Building Bazley's bound for ¹A₁, ³B₂ and ¹B₂ in Li₂He⁶⁺ (isosceles triangle with apex angle 120°, R = 0.6 bohr)

Two electrons move in the continuum around fixed nuclei: Li(1) and Li(2) are each a distance R from He, at an angle of 120°, where R = 0.6. In atomic units Ĥ = h₁ + h₂ + 1/r₁₂, with h = −∇²/2 − 3/r_Li(1) − 2/r_He − 3/r_Li(2). Energies omit the nuclear repulsion, 2·6/0.6 + 9/1.039 ≈ 28.66. The point group is C2v, with Li(1) at (0, 0.52, −0.07), He at (0, 0, 0.23) and Li(2) at (0, −0.52, −0.07). In each of the sectors ¹A₁ (totally symmetric), ³B₂ (transforming like y) and ¹B₂, the levels are E₀ ≤ E₁ ≤ …, with each multiplet counted once. Which configurations carry the lower bound on E₀?

Bounds are rounded outwards (lower ones down, upper ones up). Gaps and percentages come from the printed numbers.

The states of h below −1.64 are counted by the eigenvalues above 1 of its Birman–Schwinger kernel. Expanding that in 1950 Sturmians, with a bound on the rest, shows that eigenvalue number 30 is at most 0.965, so there are only 29: 12×a₁ + 7×b₂ + 7×b₁ + 3×a₂. Gaussian orbitals |i⟩ approximate those, and 5×a₁ + 3×b₂ + a₂ + 2×b₁ more, marked °, allow for correlation. Bounds on their residuals prove h ≥ Σ eᵢ|i⟩⟨i| − 1.64(1 − P), where P projects on all 40. These are the main ones used below, with their radius about the centre of charge, their mean inverse distance from each kind of centre (which shows where they sit) and their e:

orbital | √⟨r²⟩ | ⟨1/r_Li(1)⟩ | ⟨1/r_He⟩ | e
1a₁ | 0.557 | 2.04 | 2.44 | −12.208
1b₂ | 0.721 | 2.28 | 1.55 | −9.298
2a₁ | 0.873 | 1.33 | 1.81 | −6.317
3a₁ | 1.3 | 1.06 | 1.26 | −4.836
4a₁ | 1.3 | 1.14 | 0.96 | −4.270
2b₂ | 1.5 | 0.91 | 0.88 | −3.709
3b₂ | 1.6 | 0.86 | 0.77 | −3.592
7a₁ | 2.5 | 0.56 | 0.64 | −2.506
8a₁ | 2.5 | 0.59 | 0.52 | −2.270
7b₂ | 3.0 | 0.47 | 0.44 | −1.985
13a₁° | 1.7 | 1.21 | 1.65 | −1.253
14a₁° | 1.6 | 1.84 | 1.15 | −0.853
9b₂° | 1.6 | 1.69 | 1.30 | −0.320

Without repulsion a configuration has its bare energy, the sum of its e. A state with an electron outside P is only known to lie above −12.208 − 1.64 = −13.848, a ceiling on every bound from these orbitals. Bazley's projection restores part of the repulsion: by Cauchy–Schwarz, 1/r₁₂ is at least the operator that is (Q r₁₂ Q)⁻¹ on a set Q of configurations and 0 elsewhere, so that replacement lowers every level. A bound is set either by an eigenvalue of the matrix inside Q or by something left outside. Q starts from the lowest configuration. Each later step adds the lowest one outside if that holds the bound down, and otherwise the one that gains most at that step. The first few give a certificate: with their bare energies D on a diagonal and a rounded matrix M ≥ Q r₁₂ Q, completing squares in D + M⁻¹ − x leaves as many negative ones as there are eigenvalues below x. That is done with the exact M⁻¹ and shown rounded, without terms under 0.0005, and rounding M and x can leave it a little below the table's row for the same configurations. The conclusions use each table's last row, and not these short certificates.

¹A₁ has 17·18/2 (a₁⊗a₁) + 10·11/2 (b₂⊗b₂) + 9·10/2 (b₁⊗b₁) + 4·5/2 (a₂⊗a₂) = 263 configurations. From above, 256 correlated Gaussians give −22.6713, which leaves 1.7447 to recover from bare (1a₁)².

added to Q | its bare energy | bound set by | E₀ ≥ | recovered
(1a₁)² | −12.208 − 12.208 = −24.416 | Q's matrix | −23.023 | 79.8%
(1b₂)² | −9.298 − 9.298 = −18.596 | Q's matrix | −22.960 | 83.5%
1a₁ 3a₁ | −12.208 − 4.836 = −17.044 | Q's matrix | −22.926 | 85.4%
1a₁ 13a₁° | −12.208 − 1.253 = −13.461 | Q's matrix | −22.912 | 86.2%
1a₁ 7a₁ | −12.208 − 2.506 = −14.714 | Q's matrix | −22.892 | 87.4%
(2a₁)² | −6.317 − 6.317 = −12.634 | Q's matrix | −22.882 | 87.9%
1a₁ 14a₁° | −12.208 − 0.853 = −13.061 | Q's matrix | −22.876 | 88.3%
all 263 |  | Q's matrix | −22.772 | 94.2%

For the first three, with x = −22.927:

rows of M | rows of M⁻¹, to four decimals | diagonal of D + M⁻¹ − x
0.718  −0.188  −0.175 | 1.5091  0.2796  0.1769 | 0.0201
−0.188  0.909  0.167 | 0.2796  1.1801  −0.1205 | 5.5111
−0.175  0.167  1.229 | 0.1769  −0.1205  0.8552 | 6.7382

The quadratic form is about 6.738(v₃ + 0.026v₁ − 0.018v₂)² + 5.509(v₂ + 0.051v₁)² + 0.0009v₁². Outside Q nothing is below 1a₁ 2a₁ at −18.525, so E₀ ≥ −22.927, against the table's −22.926.

³B₂ has 17·10 (a₁⊗b₂) + 9·4 (b₁⊗a₂) = 206 configurations. From above, 256 correlated Gaussians give −20.3857, which leaves 1.1203 to recover from bare 1a₁ 1b₂.

added to Q | its bare energy | bound set by | E₀ ≥ | recovered
1a₁ 1b₂ | −12.208 − 9.298 = −21.506 | Q's matrix | −20.526 | 87.5%
1b₂ 3a₁ | −9.298 − 4.836 = −14.134 | Q's matrix | −20.495 | 90.2%
1b₂ 13a₁° | −9.298 − 1.253 = −10.551 | Q's matrix | −20.488 | 90.9%
1b₂ 7a₁ | −9.298 − 2.506 = −11.804 | Q's matrix | −20.477 | 91.9%
1a₁ 3b₂ | −12.208 − 3.592 = −15.800 | Q's matrix | −20.471 | 92.4%
1b₂ 2a₁ | −9.298 − 6.317 = −15.615 | Q's matrix | −20.465 | 92.9%
1a₁ 9b₂° | −12.208 − 0.320 = −12.528 | Q's matrix | −20.460 | 93.4%
all 206 |  | Q's matrix | −20.425 | 96.5%

For the first three, with x = −20.49:

rows of M | rows of M⁻¹, to four decimals | diagonal of D + M⁻¹ − x
1.021  −0.221  −0.083 | 1.0218  0.1684  0.0733 | 0.0058
−0.221  1.410  −0.158 | 0.1684  0.7453  0.0867 | 7.1013
−0.083  −0.158  1.519 | 0.0733  0.0867  0.6714 | 10.6104

The quadratic form is about 10.610(v₃ + 0.007v₁ + 0.008v₂)² + 7.101(v₂ + 0.024v₁)² + 0.0014v₁². Outside Q nothing is below 1a₁ 2b₂ at −15.917, so E₀ ≥ −20.49, against the table's −20.488.

¹B₂ has 17·10 (a₁⊗b₂) + 9·4 (b₁⊗a₂) = 206 configurations. From above, 256 correlated Gaussians give −19.5297, which leaves 1.9763 to recover from bare 1a₁ 1b₂.

added to Q | its bare energy | bound set by | E₀ ≥ | recovered
1a₁ 1b₂ | −12.208 − 9.298 = −21.506 | Q's matrix | −19.953 | 78.6%
1a₁ 3b₂ | −12.208 − 3.592 = −15.800 | Q's matrix | −19.926 | 79.9%
1a₁ 9b₂° | −12.208 − 0.320 = −12.528 | Q's matrix | −19.896 | 81.5%
1b₂ 4a₁ | −9.298 − 4.270 = −13.568 | Q's matrix | −19.867 | 82.9%
1a₁ 7b₂ | −12.208 − 1.985 = −14.193 | Q's matrix | −19.846 | 84.0%
1b₂ 14a₁° | −9.298 − 0.853 = −10.151 | Q's matrix | −19.830 | 84.8%
1b₂ 8a₁ | −9.298 − 2.270 = −11.568 | Q's matrix | −19.813 | 85.7%
all 206 |  | Q's matrix | −19.685 | 92.1%

For the first three, with x = −19.899:

rows of M | rows of M⁻¹, to four decimals | diagonal of D + M⁻¹ − x
0.645  −0.145  −0.114 | 1.6169  0.1682  0.1621 | 0.0099
−0.145  1.604  −0.218 | 0.1682  0.6548  0.1188 | 4.7538
−0.114  −0.218  1.363 | 0.1621  0.1188  0.7662 | 8.1372

The quadratic form is about 8.137(v₃ + 0.020v₁ + 0.015v₂)² + 4.752(v₂ + 0.035v₁)² + 0.0008v₁². Outside Q nothing is below 1a₁ 2b₂ at −15.917, so E₀ ≥ −19.899, against the table's −19.896.

Taking out of the full Q every configuration with an orbital of one symmetry lowers the bounds by:

orbitals | ¹A₁ | ³B₂ | ¹B₂
a₁ | 1.644 (to bare (1a₁)²) | 1.081 (to bare 1a₁ 1b₂) | 1.821 (to bare 1a₁ 1b₂)
b₂ | 0.091 | 1.081 (to bare 1a₁ 1b₂) | 1.821 (to bare 1a₁ 1b₂)
b₁ | 0.022 | 0.004 | 0.022
a₂ | 0.003 | 0.004 | 0.022

The full bounds took 33 s. In the vector that attains each (uncertified), the slack comes from the projected repulsion and from replacing h by e. Those two parts reach from the unrounded bound up to that vector's own true energy, and so need not add up to the gap to the Gaussians' upper bound. That gap is also given relative to the ionization energy (the ion's ground energy, from a separate trial function, less this level's upper bound: −12.197 + 22.671 = 10.474 for ¹A₁, −12.197 + 20.385 = 8.188 for ³B₂, −12.197 + 19.529 = 7.332 for ¹B₂).

sector | leading weights | true − projected repulsion | ⟨h₁ + h₂⟩ − bare | gap
¹A₁ | (1a₁)² 0.991, (1b₂)² 0.0048, 1a₁ 3a₁ 0.0018 | 1.6657 − 1.5806 = 0.0851 | 0.0239 | 0.1007 (0.96%)
³B₂ | 1a₁ 1b₂ 0.997, 1b₂ 3a₁ 0.00086, 1a₁ 3b₂ 0.00029 | 1.0772 − 1.0654 = 0.0118 | 0.0282 | 0.0393 (0.48%)
¹B₂ | 1a₁ 1b₂ 0.991, 1a₁ 3b₂ 0.0026 | 1.8925 − 1.7548 = 0.1377 | 0.0317 | 0.1553 (2.1%)